A contact force in a quartic potential

(a) A particle on the line has H = −d²/dx² − 4δ(x) + V with V = 2x⁴ − x² − 9|x| (ħ²/2m = 1). Enclose its lowest energy E₀.
(b) As in (a), with H = −d²/dx² − 6δ(x) + V.

Bounds are rounded outwards (lower ones down, upper ones up). Gaps and percentages come from the rounded numbers as printed.

(a) The ground state is even, so work on x > 0. The energy is ∫(ψ′² + Vψ²) − 2ψ(0)². Completing the square with any W gives ∫((ψ′ + Wψ)² + Uψ²), with U = V + W′ − W², plus a boundary term. The boundary term is (W(0) − 2)ψ(0)², so W(0) = 2 gives E₀ ≥ inf U.

For W = 2, U = 2x⁴ − x² − 9x − 4, and
  U + 61/5 = 2x⁴ − x² − 9x + 41/5 = 2(x² − 5/4)² + 4(x − 9/8)² + 1/80 ≥ 0
so E₀ ≥ −61/5 = −12.2.

With W = 2 + ax, inf U is largest near a = −1.43. For W = 2 − x, U = 2x⁴ − x² − 9x − 1 − (x² − 4x + 4), and
  U + 81/8 = 2x⁴ − 2x² − 5x + 41/8 = (x − 1)²(2x² + 4x + 2) + 2(x − 5/4)² ≥ 0
so E₀ ≥ −81/8 > −10.13.

With W = 2 + ax + bx², inf U is largest near a = −2.92 and b = 1.41. For W = 2 − 3x + 4x²/3, U = 2x⁴ − x² − 9x + 8x/3 − 3 − (16x⁴/9 − 8x³ + 43x²/3 − 12x + 4), and
  U + 17/2 = 2x⁴/9 + 8x³ − 46x²/3 + 17x/3 + 3/2 = (x − 1)²(2x²/9 + 76x/9 + 23/18) + (1/18)(x − 2)² ≥ 0
so E₀ ≥ −17/2 = −8.5.

Upper bound. In this form of the energy a trial state needs no condition at 0. Take ψ = (1 + x/2)φ with φ = e^(−2x), so that ψ′/φ = −x − 3/2. Averaging over the normalized φ², ⟨xⁿ⁺¹⟩/⟨xⁿ⟩ = (n + 1)/4, so ⟨x⟩ = 1/4, ⟨x²⟩ = 1/8, ⟨x³⟩ = 3/32, ⟨x⁴⟩ = 3/32, ⟨x⁵⟩ = 15/128 and ⟨x⁶⟩ = 45/256. Then
  norm = ⟨x²/4 + x + 1⟩ = 1/32 + 1/4 + 1 = 41/32
  kinetic = ⟨x² + 3x + 9/4⟩ = 1/8 + 3/4 + 9/4 = 25/8
  potential = ⟨x⁶/2 + 2x⁵ + 7x⁴/4 − 13x³/4 − 10x² − 9x⟩ = 45/512 + 15/64 + 21/128 − 39/128 − 5/4 − 9/4 = −1699/512
Also ψ(0)²/∫φ² = 4, so E₀ ≤ (25/8 − 1699/512 − 8)/(41/32) = −4195/656 < −6.39.

So −8.50 ≤ E₀ ≤ −6.39, a gap of 39% of the height above the sum of min V and the bare contact level (5.42). Numerically (uncertified) E₀ ≈ −6.764. On the same scale the lower bounds −12.20, −10.13 and −8.50 miss it by 100%, 62% and 32%, and the upper by 6.9%.

(b) The energy is ∫(ψ′² + Vψ²) − 3ψ(0)². The boundary term is (W(0) − 3)ψ(0)², so W(0) = 3 gives E₀ ≥ inf U.

For W = 3, U = 2x⁴ − x² − 9x − 9, and
  U + 86/5 = 2x⁴ − x² − 9x + 41/5 = 2(x² − 5/4)² + 4(x − 9/8)² + 1/80 ≥ 0
so E₀ ≥ −86/5 = −17.2.

With W = 3 + ax, inf U is largest near a = −2.02. For W = 3 − 2x, U = 2x⁴ − x² − 9x − 2 − (4x² − 12x + 9), and
  U + 221/20 = 2x⁴ − 5x² + 3x + 1/20 = x(x − 11/12)²(2x + 11/3) + (1/24)(x − 1)² + x/432 + 1/120 ≥ 0
so E₀ ≥ −221/20 = −11.05.

Upper bound. Take ψ = φ = e^(−5x/2), so that ψ′/φ = −5/2. Averaging over the normalized φ², ⟨xⁿ⁺¹⟩/⟨xⁿ⟩ = (n + 1)/5, so ⟨x⟩ = 1/5, ⟨x²⟩ = 2/25 and ⟨x⁴⟩ = 24/625. Then
  kinetic = 25/4
  potential = ⟨2x⁴ − x² − 9x⟩ = 48/625 − 2/25 − 9/5 = −1127/625
Also ψ(0)²/∫φ² = 5, so E₀ ≤ (25/4 − 1127/625 − 15) = −26383/2500 < −10.553.

Take ψ = (1 + x²)φ with φ = e^(−3x), so that ψ′/φ = −3x² + 2x − 3. Averaging over the normalized φ², ⟨xⁿ⁺¹⟩/⟨xⁿ⟩ = (n + 1)/6, so ⟨x⟩ = 1/6, ⟨x²⟩ = 1/18, ⟨x³⟩ = 1/36, ⟨x⁴⟩ = 1/54, ⟨x⁵⟩ = 5/324, ⟨x⁶⟩ = 5/324 and ⟨x⁸⟩ = 35/1458. Then
  norm = ⟨x⁴ + 2x² + 1⟩ = 1/54 + 1/9 + 1 = 61/54
  kinetic = ⟨9x⁴ − 12x³ + 22x² − 12x + 9⟩ = 1/6 − 1/3 + 11/9 − 2 + 9 = 145/18
  potential = ⟨2x⁸ + 3x⁶ − 9x⁵ − 18x³ − x² − 9x⟩ = 35/729 + 5/108 − 5/36 − 1/2 − 1/18 − 3/2 = −1531/729
Also ψ(0)²/∫φ² = 6, so E₀ ≤ (145/18 − 1531/729 − 18)/(61/54) = −17561/1647 < −10.662.

So −11.050 ≤ E₀ ≤ −10.662, a gap of 6.0% of the height above the sum of min V and the bare contact level (6.51). Numerically (uncertified) E₀ ≈ −10.6728. On the same scale the lower bounds −17.200 and −11.050 miss it by 100% and 5.8%, and the upper bounds −10.553 and −10.662 by 1.8% and 0.17%.